Heat-bath dynamics of the 4-state Potts chain

Each site of an infinite chain has one of the colours a, b, c, d. A configuration's weight has a factor 2 for each pair of equal neighbours and 4 for each a. At rate 1 each site is redrawn given all the others. Bound the generator's gap Δ in equilibrium.

All bounds are rounded outwards (lower ones down, upper ones up). The percentage width comes from the printed bounds, as does the percentage after “at least”, which is rounded down.

Minus the generator is H = Σhᵢ, with projectors hᵢ = 1 − (conditional average over site i). In each context, with a dot for that site, the odds of a:b:c:d are
16:1:1:1 in a·a
8:2:1:1 in a·b b·a
8:1:2:1 in a·c c·a
8:1:1:2 in a·d d·a
4:4:1:1 in b·b
4:2:2:1 in b·c c·b
4:2:1:2 in b·d d·b
4:1:4:1 in c·c
4:1:2:2 in c·d d·c
4:1:1:4 in d·d

Path coupling gives Δ ≥ κ if a one-site difference between two copies always heals faster, by κ, than it spreads. The difference heals at rate 1, and spreads at the total variation by which it shifts a neighbour's law. When the site beyond is a, b, c, d, that is:
difference | either side | worst total
a/b | 10/57, 4/15, 2/9, 2/9 | 8/15
a/c | 10/57, 2/9, 4/15, 2/9 | 8/15
a/d | 10/57, 2/9, 2/9, 4/15 | 8/15
b/c | 1/12, 8/45, 8/45, 1/9 | 16/45
b/d | 1/12, 8/45, 1/9, 8/45 | 16/45
c/d | 1/12, 1/9, 8/45, 8/45 | 16/45
So κ = 1 − 8/15 = 7/15.

On 2 free sites (in parentheses) between fixed ones, the nonzero blocks of H are
a(16 fillings, from aa)a: eigenvalues 0, 47/57, 11/12 (×2), 13/12 (×2), 67/57, …
a(16 fillings, from aa)b (and 5 more with this spectrum): eigenvalues 0, 0.794, 0.887, (18 − √3)/18, (18 + √3)/18, …
b(16 fillings, from aa)b (and 2 more with this spectrum): eigenvalues 0, (36 − √6)/45, (36 + √6)/45, 8/9, 10/9, …
b(16 fillings, from aa)c (and 5 more with this spectrum): eigenvalues 0, 0.763, 0.855, 0.880, 1.12, …

A short certificate, checked exactly, is M = {h₁,h₂} + ΣᵢΣ_P aᵢ(P) Pᵢ ≥ 0, where h = ΣP, with one projector P for each context:
context | a₁, a₂ | 1 − Σa
a·a, b·b, b·c, b·d, c·b, c·c, c·d, d·b, d·c, d·d | 0.2, 0.22 | 0.58
a·b, a·c, a·d | 0.1, 0.32 | 0.58
b·a, c·a, d·a | 0.3, 0.12 | 0.58
The anticommutators have total weight 1 at distance 1, as in H², and farther terms commute and have products ≥ 0. So the translates of M add up to at most H² − 0.58H, and Δ ≥ 0.58.

The transfer matrix on a, b, c, d is [[8,1,1,1], [4,2,1,1], [4,1,2,1], [4,1,1,2]]. From (x − 1)²(x − 2)(x − 10) = 0 its top eigenvalue is 10, with left vector (6, 1, 1, 1) and right (3, 2, 2, 2). So P(aa) = 3/5, P(ab) = 1/20, P(ac) = 1/20, P(ad) = 1/20, P(ba) = 1/20, P(bb) = 1/60, P(bc) = 1/120, P(bd) = 1/120, P(ca) = 1/20, P(cb) = 1/120, P(cc) = 1/60, P(cd) = 1/120, P(da) = 1/20, P(db) = 1/120, P(dc) = 1/120, P(dd) = 1/60.

Upper bounds. A test function Σₓe^(ikx)uₓ gives Δ ≤ f/S, its Dirichlet form over its variance, per site. Below, [w] is 1 where the string w occurs and 0 elsewhere. For u = [aa] at k = 0, f sums probability × rate × |change|² over one direction of each move that contributes: a(b→a)a 3/100 × 16/19 × 4; a(b→a)b 1/100 × 2/3 × 1; a(b→a)c 1/200 × 2/3 × 1; a(b→a)d 1/200 × 2/3 × 1; a(c→a)a 3/100 × 16/19 × 4; a(c→a)b 1/200 × 2/3 × 1; a(c→a)c 1/100 × 2/3 × 1; a(c→a)d 1/200 × 2/3 × 1; a(d→a)a 3/100 × 16/19 × 4; a(d→a)b 1/200 × 2/3 × 1; a(d→a)c 1/200 × 2/3 × 1; a(d→a)d 1/100 × 2/3 × 1; b(b→a)a 1/100 × 2/3 × 1; b(c→a)a 1/200 × 2/3 × 1; b(d→a)a 1/200 × 2/3 × 1; c(b→a)a 1/200 × 2/3 × 1; c(c→a)a 1/100 × 2/3 × 1; c(d→a)a 1/200 × 2/3 × 1; d(b→a)a 1/200 × 2/3 × 1; d(c→a)a 1/200 × 2/3 × 1; d(d→a)a 1/100 × 2/3 × 1. S is the Fourier sum of the covariances at all distances. The best few distinct bounds from each length of string, with k the best multiple of π/2 or π/3 for each u:
u | mean | covariance at distance 0, 1, … | k | S | f | Δ ≤
[a] | 3/4 | 3/16, 3/80, 3/400 | 0 | 9/32 | 0.1729 | 0.615
[b] | 1/12 | 11/144, 7/720, 1/720 | 0 | 257/2592 | 0.0736 | 0.743
[a] − [b] | 2/3 | 7/18, 13/180, 1/72 | 0 | 46/81 | 0.362 | 0.638
[b] − [c] | 0 | 1/6, 1/60, 1/600 | 0 | 11/54 | 0.163 | 0.801
[aa] | 3/5 | 6/25, 3/25, 3/125 | 0 | 27/50 | 182/475 | 364/513
[ab] | 1/20 | 19/400, −1/400, −1/2000 | 0 | 33/800 | 0.0516 | 1.26
Optimizing u on 2, 3, 4 sites (12, 48, 192 parameters, 0.2 s) gives Δ ≤ 0.6147, 0.6141, 0.6141 at k = 0.

Lower bounds. Let εₘ be the least nonzero level of m consecutive terms with the worst fixed boundary. Terms more than 1 apart commute, so their products are ≥ 0, and ‖h‖ ≤ 1. Squaring the block and adding its translates, as Knabe did, then gives Δ ≥ (mεₘ − 1)/(m − 1). Gosset and Mozgunov's weights j(m + 1 − j) on the terms give (25/21)(ε₄ − 1/5) at m = 4. More flexibly, a semidefinite program makes Σᵢⱼhᵢhⱼ/(m − |i − j|) − γΣhᵢ/m + Y⊗1 − 1⊗Y ≥ 0 on the block, where Y acts on the excited states of m − 1 terms, within each class of strings that they connect. Over all translates Y cancels and only distant products are missing, so H² ≥ γH and Δ ≥ γ.
m | largest matrix | εₘ ≥ | that boundary | Knabe | Gosset–Mozgunov | unknowns in Y | γ | seconds
2 | 16 | 0.7455 | b…b | 0.491 | 0.491 | 96 | 0.592 | 0.1
3 | 64 | 0.6841 | b…b | 0.526 | 0.533 | 1920 | 0.6109 | 3
4 | 256 | 0.6588 | b…b | 0.545 | 0.546 | – | not run | 0.6

What mattered at m = 3. Each version of that inequality is limited by a worst block state (uncertified), whose products at distance 0, 1, … add up to about the best γ, in units of its energy. With Y = 0 it has 25, 50, 25% of its energy on successive terms (averaged over degenerate states), whereas Y forces equal shares.
version | % of its energy in the leading contexts | products by distance | γ
Y = 0 | a·a: 12, a·b: 10, a·c: 10, a·d: 10, the rest: 58 | 1.000, −0.474, 0.001 | 0.527
no products beyond distance 1 | a·a: 34, a·b: 8, a·c: 8, a·d: 8, the rest: 42 | 1.000, −0.404 | 0.596
full | a·a: 42.0, a·b: 7.6, a·c: 7.6, a·d: 7.6, the rest: 35.2 | 1.000, −0.391, 0.002 | 0.6109

So 0.6109 ≤ Δ ≤ 0.6141, a width of 0.52% of the upper bound. The level ε₄ exceeds Δ by at least 7.2%.